Is there a gap in a qubit chain with the moves 010 ↔ 100 and 101 ↔ 110?

Each site of an infinite chain has the states |0⟩, |1⟩, and H = Σhᵢ, where hᵢ acts on 3 consecutive sites as 2P₁ + 2P₂ + P₃, with orthogonal projectors on
P₁: |010⟩ + |100⟩
P₂: 3|101⟩ − |110⟩
P₃: the span of |001⟩, |011⟩, |111⟩
Bound Δ, the infimum of the positive spectrum over all finite defects and domain walls between zero-energy states.

All bounds are rounded outwards (lower ones down, upper ones up). The percentage width comes from the printed bounds, as does the percentage after “at least”, which is rounded down.

The moves conserve the count N(1). Up to period 3, the repeating pattern on which no term acts is 0.

Upper bounds. H maps a finite defect in such patterns only to other shapes and positions of it, and any positive level among these is at least Δ (z is the Bloch phase per step, tried at ±1). A search of hundreds of defects for low levels gave this example:
- …000 1 000… only hops, in steps of 1. On it H = 3 + z + z⁻¹. At z = −1 this is 1.

On 4 sites, h₁+h₂ splits the strings on which it acts into connected classes:
0001: 1
0010 0100 1000: [[2,1,0], [1,2,1], [0,1,1]], characteristic polynomial x³ − 5x² + 6x − 1, eigenvalues 0.198, 1.55, 3.25
0011 (and 2 more with this spectrum): 2
0101 0110 1001: [[14,−3,5], [−3,6,0], [5,0,10]]/5, characteristic polynomial 5x³ − 30x² + 50x − 24, eigenvalues 0.861, 1.56, 3.58
1010 1100: [[14,2], [2,6]]/5, characteristic polynomial 5x² − 20x + 16, eigenvalues (10 − 2√5)/5, (10 + 2√5)/5
1011 1101 1110: [[14,−3,0], [−3,10,−3], [0,−3,6]]/5, characteristic polynomial (x − 2)(25x² − 100x + 66), eigenvalues (10 − √34)/5, 2, (10 + √34)/5

On 5 sites, h₁+h₂+h₃ has these lowest classes:
00001: 1
00010 00100 01000 10000: [[2,1,0,0], [1,3,1,0], [0,1,2,1], [0,0,1,1]], characteristic polynomial x⁴ − 8x³ + 20x² − 17x + 3, eigenvalues 0.236, 1.31, 2.40, 4.06
00011: 2
00101 00110 01001 10001: [[19,−3,5,0], [−3,11,0,0], [5,0,15,5], [0,0,5,10]]/5, characteristic polynomial (x − 2)(5x³ − 45x² + 120x − 89), eigenvalues 1.24, 2, 3.07, 4.70
01010 01100 10010 10100 11000: [[19,2,5,0,0], [2,11,0,0,0], [5,0,15,5,0], [0,0,5,19,2], [0,0,0,2,6]]/5, characteristic polynomial 25x⁵ − 350x⁴ + 1840x³ − 4520x² + 5187x − 2218, eigenvalues 1.12, 1.86, 2.24, 3.88, …
01011 01101 01110 10011: [[19,−3,0,5], [−3,15,−3,0], [0,−3,11,0], [5,0,0,15]]/5, characteristic polynomial 25x⁴ − 300x³ + 1291x² − 2366x + 1563, eigenvalues 1.80, 2.30, 3.26, 4.65
10101 10110 11001 11010 11100: [[23,−3,2,0,0], [−3,15,0,−3,0], [2,0,11,0,0], [0,−3,0,15,2], [0,0,0,2,11]]/5, eigenvalues 1.95, 2.13, 2.51, 3.54, …
10111 11011 11101 11110: [[19,−3,0,0], [−3,15,−3,0], [0,−3,15,−3], [0,0,−3,11]]/5, characteristic polynomial 25x⁴ − 300x³ + 1307x² − 2442x + 1647, eigenvalues 1.79, 2.51, 3.49, 4.21

A short certificate, checked exactly, is M = 0.05{h₁,h₂} + 0.95{h₂,h₃} + {h₁,h₃} + ΣᵢΣ_P aᵢ(P) g(P) Pᵢ ≥ 0, where h = Σg(P) P:
projector | g | a₁, a₂, a₃ | g − Σa
P₁ | 2 | 0.2, 1.2, −0.38 | 0.98
P₂ | 2 | 0.45, 0.6, −0.03 | 0.98
P₃ | 1 | 0, 0.01, 0.01 | 0.98
The anticommutators have total weight 1 at each distance up to 2, as in H², and farther terms commute and have products ≥ 0. So the translates of M add up to at most H² − 0.98H, and Δ ≥ 0.98.

Lower bounds. Let εₘ be the least nonzero level of m consecutive terms with open ends. Terms more than 2 apart commute, so their products are ≥ 0, and ‖h‖ ≤ 2. Squaring the block and adding its translates, as Knabe did, then gives Δ ≥ (mεₘ − 2² × 2)/(m − 2), which no length below makes positive. More flexibly, a semidefinite program makes Σᵢⱼhᵢhⱼ/(m − |i − j|) − γΣhᵢ/m + Y⊗1 − 1⊗Y ≥ 0 on the block, where Y acts on the excited states of m − 1 terms, within each class of strings that they connect. Over all translates Y cancels and only distant products are missing, so H² ≥ γH and Δ ≥ γ.
m | largest matrix | εₘ ≥ | in the class of | unknowns in Y | γ | seconds
3 | 5 | 0.2359 | 00010 | 25 | 0.999999 | 0.04
4 | 9 | 0.2434 | 000010 | – | not run | <0.01
5 | 14 | 0.2448 | 0000010 | – | not run | 0.01
6 | 28 | 0.2450 | 00000010 | – | not run | 0.02
7 | 48 | 0.2451 | 000000010 | – | not run | 0.03
8 | 90 | 0.2451 | 0000000010 | – | not run | 0.06
9 | 165 | 0.2451 | 00000000010 | – | not run | 0.1

What mattered at m = 3. Each version of that inequality is limited by a worst block state (uncertified), whose products at distance 0, 1, … add up to about the best γ, in units of its energy. With Y = 0 it has 41, 57, 2% of its energy on successive terms, whereas Y forces equal shares.
version | % of its energy in the leading parts of h | products by distance | γ
Y = 0 | P₁: 75, P₃: 25 | 1.750, −2.333, 0.368 | none
full | P₃: 100 | 1.000, ≈0, ≈0 | 0.999999

So 0.999999 ≤ Δ ≤ 1, a width of under 0.001% of the upper bound. The level ε₉ ≤ 0.2452, with 40, 49, 9, 2, <1, <1, ≈0, ≈0, ≈0% of its energy on successive terms, lies at least 75% below Δ: the ends put it inside the bulk gap.